Temple and Schur bounds for Cu₆ as an offset stack of two triangles

All 6 sites are Cu²⁺ (s = 1/2). H = Σ J Sᵢ·Sⱼ over 9 bonds (model values, cm⁻¹):
J = 60 on 3–4
J = 50 on 1–2
J = 40 on 5–6
J = 20 on 2–4
J = −20 on 2–3, 4–5, 4–6
J = 18 on 3–5
J = −18 on 1–3
Bound E(S), the lowest energy of total spin S, and find the ground state's spin.

Bounds are rounded outwards (lower ones down, upper ones up), and the squared elements w and the terms of Schur's sum are rounded up. Errors and differences come from the printed numbers.

With S(…) summing spins, H is H₀ = 50 S₁·S₂ − 20 S(1,2)·S₃ + 40 S₅·S₆ − 20 S₄·S(5,6) plus V = 2 S₁·S₃ + 20 S₂·S₄ + 60 S₃·S₄ + 18 S₃·S₅. If S(1,2), S(1,2,3), S(5,6) and S(4,5,6) have spins a, b, c and d, H₀ has Kambe's levels ε = 35 a(a+1) − 10 b(b+1) + 30 c(c+1) − 10 d(d+1) − 52.5. Piece by piece,
  2 S₃·S(1,4,5) ≥ −2×(1/2)×(3/2 + 1) = −2.5
  16 S₃·S(4,5) ≥ −16×(1/2)×(1 + 1) = −16
  20 S₄·S(2,3) ≥ −20×(1/2)×(1 + 1) = −20
  22 S₃·S₄ ≥ −22×(1/2)×(1/2 + 1) = −16.5
Pairs in several pieces get their full J: 22 + 20 + 16 + 2 = 60 on 3–4; 16 + 2 = 18 on 3–5. So V ≥ −2.5 − 16 − 20 − 16.5 = −55.

By Weyl, a sector's nth level is at least its nth ε − 55; ρ is this bound for n = 2. Its first Kambe state has ⟨H⟩ = η ≥ E, where each bond of V adds J × projection factors × the dot product of the groups it joins. V's squared elements w to other states follow from 6j symbols, and only nonzero ones are listed. Temple gives E ≥ η − Σw/(ρ − η) if η < ρ. The Schur complement gives E ≥ L if L < ρ and Σ w/(ε − 55 − L) ≤ η − L.

S = 0, 5 multiplets: (a, b, c, d) = (0, 1/2, 0, 1/2) at ε = −67.5, (0, 1/2, 1, 1/2) at −7.5, (1, 1/2, 0, 1/2) at 2.5, (1, 3/2, 1, 3/2) at 2.5, …
  η = −67.5 + 0 + 0 + 60×(−3/4) + 0 = −112.5, and ρ = −62.5.
  To (0, 1/2, 1, 1/2) at −7.5: w = 18²×3/16 = 60.75
  To (1, 1/2, 0, 1/2) at 2.5: w = (2 + 20)²×3/16 = 90.75
  Temple: E ≥ −112.5 − 151.5/50 ≥ −115.53.
  Schur: L = −115.11 works, as 60.75/52.61 + 90.75/62.61 ≤ 1.155 + 1.45 = 2.605 ≤ 2.61.

S = 1, 9 multiplets: (a, b, c, d) = (0, 1/2, 0, 1/2) at ε = −67.5, (0, 1/2, 1, 3/2) at −37.5, (1, 3/2, 0, 1/2) at −27.5, (0, 1/2, 1, 1/2) at −7.5, …
  η = −67.5 + 0 + 0 + 60×(1/4) + 0 = −52.5, and ρ = −92.5.
  To (0, 1/2, 1, 3/2) at −37.5: w = 18²×1/6 = 54
  To (1, 3/2, 0, 1/2) at −27.5: w = 20²×1/6 < 66.67
  To (0, 1/2, 1, 1/2) at −7.5: w = 18²×1/48 = 6.75
  To (1, 1/2, 0, 1/2) at 2.5: w = (3×2 − 20)²×1/48 < 4.084
  Temple fails, as η ≥ ρ.
  Schur: L = −94.03 works, as 54/1.53 + 66.67/11.53 + 6.75/31.53 + 4.084/41.53 ≤ 35.295 + 5.783 + 0.215 + 0.099 = 41.392 ≤ 41.53.

S = 2, 5 multiplets: (a, b, c, d) = (0, 1/2, 1, 3/2) at ε = −37.5, (1, 3/2, 0, 1/2) at −27.5, (1, 3/2, 1, 3/2) at 2.5, (1, 1/2, 1, 3/2) at 32.5, …
  η = −37.5 + 0 + 0 + 60×(1/3)×(3/4) + 18×(1/3)×(3/4) = −18, and ρ = −82.5.
  To (1, 3/2, 1, 3/2) at 2.5: w = 20²×1/12 < 33.34
  To (1, 1/2, 1, 3/2) at 32.5: w = (3×2 − 20)²×1/48 < 4.084
  To (1, 3/2, 1, 1/2) at 32.5: w = 20²×1/12 < 33.34
  Temple fails, as η ≥ ρ.
  Schur: L = −82.51 works, as 33.34/30.01 + 4.084/60.01 + 33.34/60.01 ≤ 1.111 + 0.069 + 0.556 = 1.736 ≤ 64.51. Only L < ρ stops L from rising, although V doesn't couple the first state to the second.

S = 3, 1 multiplet: (a, b, c, d) = (1, 3/2, 1, 3/2) at ε = 2.5.
  η = 2.5 + 2×(1/2)×(1/2) + 20×(1/3)×(1/3)×(9/4) + 60×(1/3)×(1/3)×(9/4) + 18×(1/3)×(1/3)×(9/4) = 27.5, which is E.

Diagonalization certifies −113.81281 ≤ E(0) ≤ −113.81280. Errors from that upper end, relative to η − E ≈ −112.5 + 113.8128 = 1.3128, with Schur and Ritz keeping the lowest Kambe states exactly:
  Weyl: ≥ −122.5 (662%)
  Temple: ≥ −115.53 (131%)
  1 state: ≥ −115.11 (98.8%), ≤ −112.5 (100%)
  2 states: ≥ −114.51 (53%), ≤ −113.04 (59%)
  4 states: ≥ −113.81282 (<0.01%), ≤ −113.81278 (<0.01%)
Second-order perturbation theory, −112.5 − 60.75/60 − 90.75/70 ≈ −114.81, is too low by 76% of η − E.

So S = 0 is lowest, by between −94.03 + 113.8128 = 19.7828 and −52.5 + 113.81281 = 61.31281 cm⁻¹.